Random isotopes in a harmonic bcc lattice: the zero-point energy

Atoms of mass 1 (A) and 2 (B) on an infinite bcc lattice with A atoms at the corners of cubes and B atoms at their centres move in three dimensions. A spring along the unit vector d costs ½K(d·(x_i − x_j))², with K = 4 to first neighbours (4 springs per atom) and K = 1 to second neighbours (3 springs per atom). Independently, with probability 1/4, each B atom has its mass multiplied by 2.
Bound the quantum ground-state energy per atom, e, with ħ = 1.

Bounds and ranges, including those in percent, are rounded outwards (lower ends down, upper ends up). Gaps and other percentages come from the printed bounds.

Let ξ = 1 or 1/2 be the factor on a B atom's inverse mass, so that ξ_k = ⟨ξᵏ⟩ = 7/8, 13/16, 25/32, 49/64. With D the force-constant matrix in mass-weighted coordinates, e = ½ tr √D per atom. This is 4.373390 to 4.374513 if every ξ = 1, and 3.856124 to 3.857317 if every ξ = 1/2. It is jointly concave in the ξ's and, as a trace norm, jointly convex in their square roots. By Jensen's inequality, the uniform crystal with ξ = 7/8 gives e ≤ 4.25971, and that with ξ = 0.8589 ≤ ⟨√ξ⟩² gives e ≥ 4.24322. With Φ the force constants, D has the spectrum of D′ = √Φ M⁻¹ √Φ, which is linear in the ξ's. Raising one ξ lowers D′^(−1/2), and with it the slope of e in any other, so e is also concave in the probability. Two pure domains thus give e ≥ 3/4 × 4.373390 + 1/4 × 3.856124 ≥ 4.24407.

At most μ₀ = 3 modes per atom can have ω > 0. The moments μ_k = tr Dᵏ per atom are sums over closed walks on the atoms. Staying has the matrix weight Σ K ddᵀ/m, and stepping along a spring −K ddᵀ/m. Using one B atom j times brings a factor ξ_j:
μ₁ = 19 + (19/2)ξ₁ = 437/16
μ₂ = 731/3 + 64ξ₁ + (361/6)ξ₂ + ¾ξ₁² = 268129/768
μ₃ = 28462/9 + 1248ξ₁ + 608ξ₂ + 16ξ₁² + (6859/18)ξ₃ + (57/4)ξ₁ξ₂ = 23355763/4608
μ₄ = 1120787/27 + (196864/9)ξ₁ + 11904ξ₂ + (34688/27)ξ₁² + (46208/9)ξ₃ + (3008/9)ξ₁ξ₂ + (130321/54)ξ₄ + (361/3)ξ₁ξ₃ + (2897/48)ξ₂² + (3/8)ξ₁²ξ₂ ≈ 77524.60

Now 2e sums ω over the modes, and μ_k sums ω²ᵏ. By Hölder's inequality, e ≤ ½√(μ₀μ₁) ≤ 4.5260 and e ≥ ½√(μ₁³/μ₂) ≥ 3.8196. Polynomials that are nonnegative for ω ≥ 0 and have no odd power beyond ω, summed over the modes, do better:
(ω − 2)²(ω − 4)²(ω² + 12ω + 44) = ω⁶ − 48ω⁴ + 1200ω² − 3456ω + 2816 ≥ 0, so 6912e ≤ 2816μ₀ + 1200μ₁ − 48μ₂ + μ₃, or e ≤ 4.2728.
ω(ω − 2)²(ω − 4)²(11ω³ + 132ω² + 556ω + 864) = 11ω⁸ − 456ω⁶ + 6576ω⁴ − 47360ω² + 55296ω ≥ 0, so 110592e ≥ 47360μ₁ − 6576μ₂ + 456μ₃ − 11μ₄, or e ≥ 4.1245.

Such polynomials with n double roots need the moments up to μ_2n, and the best roots are Gauss nodes. The moments are exact, from an expansion in the fluctuations of ξ with the listed number of terms.
n | μ_2n/μ_(2n−1) | terms | e ≥ | e ≤ | gap/upper bound | seconds from n − 1 to n
2 | 15.3 | 6199 | 4.148 | 4.272 | 2.9% | 0.02
3 | 16.0 | 53941 | 4.215 | 4.254 | 0.92% | 0.1
4 | 16.4 | 407903 | 4.2317 | 4.2479 | 0.38% | 1
5 | 16.8 | 2966503 | 4.23965 | 4.24653 | 0.16% | 12
The moments haven't caught up with the lower bound from uniform crystals, and 4.24407 ≤ e ≤ 4.24653.

The random mixture lies at most 0.058% above two pure domains. At other probabilities, with n = 4 or the domains for the lower bound:
probability | μ₁ | μ₂ | e ≥ | e ≤ | excess over domains
0.1 | 28.025 | 360.80 | 4.3216 (domains) | 4.3252 | at most 0.082%
0.5 | 26.125 | 63301/192 | 4.1147 (domains) | 4.1189 | at most 0.11%
0.75 | 24.9375 | 310.28 | 3.9854 (domains) | 3.9897 | at most 0.11%
0.9 | 24.225 | 298.65 | 3.9078 (domains) | 3.9120 | at most 0.11%